Quantum bond vibrations in a C₁₂H₈⁻ skeleton with two four-membered rings and one six-membered ring

In a Su–Schrieffer–Heeger model without Coulomb terms, 13 π electrons in all, each of spin ½, move on 12 carbon atoms, bonded along 1–2–3–4–5–2, 1–12–3, 4–6–7–8–9–10–11–6. The one-electron matrix h has −t on each of the 14 bonds, and each t is the coordinate of its own untruncated oscillator, with the potential (t − 1)²/κ and the quantum ω. In units of an unstrained bond's hopping, κ = 0.5 and ω = 0.1. Enclose the ground energy E, counted from the free oscillators' zero-point energy.

Bounds are rounded outwards (lower ones down, upper ones up), and both terms of a bond's energy are rounded so as to lower it. The tables' gaps come from the printed numbers.

At t = 1, det(x + h) = (x − 1)(x + 1)(x⁴ − 7x² + 4)(x⁶ − 6x⁴ + 8x² − 1). The occupied Hückel levels are −2.524, −2.029, −1.321, −1.000, −0.792, −0.373, 0.373, the last singly, which before rounding give −15.706. A Lewis structure that doubles 1–12, 2–5, 3–4, 6–11, 7–8, at t = 1.5, gives E ≤ −5·2.5 = −12.5.

At any geometry the electrons' energy is at least −tr|X| + μ, with X = h − μ, and tr|X| ≤ tr(A + XA⁻¹X)/2 for every matrix A > 0. That is quadratic in the t's, so H lies above a set of softened harmonic oscillators. For μ = 0 and a diagonal A, each atom adds −A/2. A bond gains −ct², with c the mean of 1/A on its two atoms, and its ground energy is −c/(1 − κc) + (ω/2)(√(1 − κc) − 1).
A = 2, as in McClelland's bound, gives E ≥ −12·1 − 14(0.6667 + 0.0067) = −21.4276. Better, take A = 1.9 on the eight atoms with two bonds and 2.3 on the four atoms with three bonds:
five bonds of type 2–2: c = 10/19, 1 − κc = 14/19, energy −0.7143 − 0.0071
six bonds of type 2–3: c = 210/437, 1 − κc = 332/437, energy −0.6326 − 0.0065
three bonds of type 3–3: c = 10/23, 1 − κc = 18/23, energy −0.5556 − 0.0058
So E ≥ −(8·1.9 + 4·2.3)/2 − 5·0.7214 − 6·0.6391 − 3·0.5614 = −21.3258.

From above, relaxing the bonds to t = 1 + κp, with p the bond order, moves the levels to −3.15, −2.65, −1.69, −1.35, −1.06, −0.54, 0.54, at an elastic cost of 2.313. From the unrounded levels, that determinant gives E ≤ −18.007, and mixing in states with one phonon and one electron–hole pair gives E ≤ −18.049 (30 ms). The tables give upper minus lower bound relative to the upper bound's gain over Hückel, here 2.343. The choice A = |X|, with μ at the Fermi level, makes the inequality exact at one geometry, but here μ lies on the half-filled level, so |X| is singular. The first two rows are worked above, and the last bound is a separate certificate with a full matrix A.
A | E ≥ | gap
a number | −21.4276 | 144%
by number of bonds | −21.3258 | 140%
optimized (30 ms) | −18.361 | 13%

The optimized A leaves frequencies of 0.22, 0.51, 0.63, 0.65, 0.69, 0.70, 0.71, 0.75, 0.78, 0.81, 0.83, 0.84, 0.86, 0.88 times ω. Against the determinant it loses 0.354, 41% of that in the potential's minimum and 59% in zero-point energy, while the phonon admixture gains 0.042. Uncertified:
bonds | relaxed t | mean t in the lower bound
1–2 | 1.24 | 1.25
1–12, 8–9, 9–10 | 1.32 | 1.32
2–3 | 1.10 | 1.10
2–5 | 1.32 | 1.31
3–4 | 1.24 | 1.24
3–12 | 1.28 | 1.28
4–5 | 1.28 | 1.27
4–6 | 1.21 | 1.21
6–7, 6–11 | 1.29 | 1.29
7–8, 10–11 | 1.35 | 1.34

one change | range of relaxed t | E ≥, optimized A | E ≤ | gap
ω = 0.03 | as above | −18.210 | −18.020 | 8.2%
ω = 0.3 | as above | −18.733 | −18.118 | 25%
ω = 0.5 | as above | −19.054 | −18.174 | 36%
ω = 1 | as above | −19.765 | −18.283 | 58%
κ = 0.1 | 1.02 to 1.07 | −16.279 | −16.174 | 22%
κ = 0.2 | 1.05 to 1.14 | −16.805 | −16.643 | 17%
κ = 0.3 | 1.07 to 1.21 | −17.326 | −17.111 | 15%
κ = 1.2 | 1.14 to 1.85 | −22.021 | −21.345 | 12%
κ = 1.5 | 1.10 to 2.14 | −23.611 | −22.770 | 12%